Gap of a frustration-free condensate with 4 modes

N bosons with annihilators a, b, c, d have the Hamiltonian H/N, where H = 3B₁†B₁ + 2B₂†B₂ + B₃†B₃ + 2B₄†B₄ + B₅†B₅ and
B₁ = ab − ac
B₂ = ad − b²
B₃ = ad − bc
B₄ = bc − c²
B₅ = bd − cd
Bound the least nonzero level Δ as N → ∞.

All bounds are rounded outwards (lower ones down, upper ones up). The percentage width comes from the printed bounds.

H is a sum of positive terms hᵢⱼ, one for each pair of particles. On monomials in the creation operators it acts by differentiation, and is an integer matrix. It conserves n(b) + n(c) + 2n(d). Two particles: H = [[3,−3], [−3,3]] on ab,ac; H = [[3,−4,−1,0], [−2,4,0,0], [−1,0,3,−4], [0,0,−2,4]] on ad,b²,bc,c²; H = [[1,−1], [−1,1]] on bd,cd; and H = 0 on any other pair. So a pair term has norm at most 6.829.

Upper bounds. A condensate φ on which every B vanishes has zero energy. Move one boson to an eigenvector of the weighted sum of ∇B∇Bᵀ/|φ|². That state is an eigenstate of H/N up to an error of order 1/√N, so each nonzero eigenvalue x is at least Δ. A search for condensates with low x gave these examples. By amplitudes a:b:c:d,
1:0:0:0 has [[0,0,0,0], [0,3,−3,0], [0,−3,3,0], [0,0,0,3]], x²(x − 3)(x − 6) = 0, so Δ ≤ 3.
0:0:0:1 has [[3,0,0,0], [0,1,−1,0], [0,−1,1,0], [0,0,0,0]], x²(x − 2)(x − 3) = 0, so Δ ≤ 2.
1:2:2:4 has [[48,−40,−8,12], [−40,63,−23,−10], [−8,−23,31,−2], [12,−10,−2,3]]/25, x²(25x² − 145x + 178) = 0, so Δ ≤ (29 − √129)/10 ≤ 1.765.
1:1:1:1 has [[3,−5,−1,3], [−5,15,−5,−5], [−1,−5,7,−1], [3,−5,−1,3]]/4, x²(x − 2)(x − 5) = 0, so Δ ≤ 2.

Lower bounds. H² sums products of pair terms that coincide (≥ 0), share one particle (T) or are disjoint (R ≥ 0). If T + tR ≥ κH for n particles and some fixed t, averaging over the n-subsets of N particles gives T + tR(n − 3)/(N − 3) ≥ κH(N − 2)/(n − 2). For large N the left side is at most H², so Δ ≥ κ/(n − 2). For n = 3, κ is the least generalized eigenvalue away from the zero mode. On the classes of connected states on which H acts:
a²b,a²c: H = [[6,−6], [−6,6]], T = [[36,−36], [−36,36]], κ = 6
a²d,ab²,abc,ac²: H = [[6,−4,−1,0], [−4,10,−3,0], [−2,−6,9,−10], [0,0,−5,10]], T = [[18,−30,3,6], [−30,74,−37,30], [6,−74,97,−126], [6,30,−63,90]], 55κ³ − 975κ² + 3960κ − 1152 = 0, κ = 0.3149
abd,acd,b³,b²c,bc²,c³: H = [[7,−4,−12,−2,0,0], [−4,7,0,−4,−2,0], [−2,0,12,0,0,0], [−1,−2,0,10,−4,0], [0,−1,0,−4,10,−12], [0,0,0,0,−4,12]], T = [[53,−32,−144,−6,12,0], [−32,37,48,−24,−6,12], [−24,8,96,0,0,0], [−3,−12,0,66,−52,48], [6,−3,0,−52,106,−180], [0,2,0,16,−60,120]], 13κ⁵ − 405κ⁴ + 4425κ³ − 19957κ² + 31776κ − 1600 = 0, κ = 0.05203
ad²,b²d,bcd,c²d: H = [[6,−4,−1,0], [−4,6,−1,0], [−2,−2,5,−6], [0,0,−3,6]], T = [[18,−18,−1,2], [−18,26,−7,6], [−2,−14,25,−34], [2,6,−17,26]], 15κ³ − 155κ² + 456κ − 320 = 0, κ = 1.021
bd²,cd²: H = [[2,−2], [−2,2]], T = [[4,−4], [−4,4]], κ = 2
So Δ ≥ 0.0520.
For n = 4, t = 1, κ is the least generalized eigenvalue away from the zero mode. On the classes of connected states on which H acts:
a³b,a³c: H = [[9,−9], [−9,9]], T + R = [[108,−108], [−108,108]], κ = 12
a³d,a²b²,a²bc,a²c²: H = [[9,−4,−1,0], [−6,16,−6,0], [−3,−12,15,−16], [0,0,−8,16]], T + R = [[54,−60,6,12], [−90,256,−146,96], [18,−292,338,−396], [18,96,−198,288]], 5κ³ − 192κ² + 1926κ − 4338 = 0, κ = 3.1731
a²bd,a²cd,ab³,ab²c,abc²,ac³: H = [[13,−7,−12,−2,0,0], [−7,13,0,−4,−2,0], [−4,0,21,−3,0,0], [−2,−4,−9,19,−10,0], [0,−2,0,−10,19,−21], [0,0,0,0,−7,21]], T + R = [[196,−136,−306,12,30,0], [−136,164,120,−66,−12,30], [−102,40,390,−98,30,0], [12,−66,−294,394,−312,210], [30,−12,90,−312,498,−702], [0,10,0,70,−234,462]], κ = 2.2390
the 9 states connected to a²d²: κ = 1.8275
abd²,acd²,b³d,b²cd,bc²d,c³d: H = [[11,−5,−12,−2,0,0], [−5,11,0,−4,−2,0], [−4,0,15,−1,0,0], [−2,−4,−3,13,−6,0], [0,−2,0,−6,13,−15], [0,0,0,0,−5,15]], T + R = [[140,−80,−222,−4,18,0], [−80,108,72,−46,−12,18], [−74,24,198,−22,6,0], [−4,−46,−66,162,−120,90], [18,−12,18,−120,218,−330], [0,6,0,30,−110,222]], κ = 2.0067
ad³,b²d²,bcd²,c²d²: H = [[9,−4,−1,0], [−6,8,−2,0], [−3,−4,7,−8], [0,0,−4,8]], T + R = [[54,−36,−2,4], [−54,64,−22,16], [−6,−44,66,−84], [6,16,−42,64]], κ³ − 20κ² + 119κ − 194 = 0, κ = 2.6645
bd³,cd³: H = [[3,−3], [−3,3]], T + R = [[12,−12], [−12,12]], κ = 4
So Δ ≥ 0.913.

Lower bounds on Δ as n grows. Knabe's version uses only the n-particle gap ε and the pair term's norm, and the other columns are κ/(n − 2):
n | largest matrix | gap ε of H ≥ | Knabe (ε − 6.829)/(n − 2) | t = 0 | t = 1 | t = 100 | seconds
3 | 6 | 3 | none | 0.0520 | 0.0520 | 0.0520 | 0.05
4 | 9 | 4.876 | none | 0.616 | 0.913 | 1.60 | 0.06
5 | 12 | 6.713 | none | 0.909 | 1.21 | 1.679 | 0.07
7 | 20 | 10.28 | 0.6902 | 1.19 | 1.44 | 1.714 | 0.1
10 | 36 | 15.61 | 1.09 | 1.38 | 1.56 | 1.732 | 0.2
15 | 72 | 24.44 | 1.35 | 1.51 | 1.64 | 1.743 | 0.4
25 | 182 | 42.09 | 1.53 | 1.61 | 1.696 | 1.751 | 2

So 1.751 ≤ Δ ≤ 1.765, a width of 0.79% of the upper bound. A worst state (uncertified) at n = 25, t = 100 has mean composition 4:15:17:64%, against 4:16:16:64% for the best condensate above.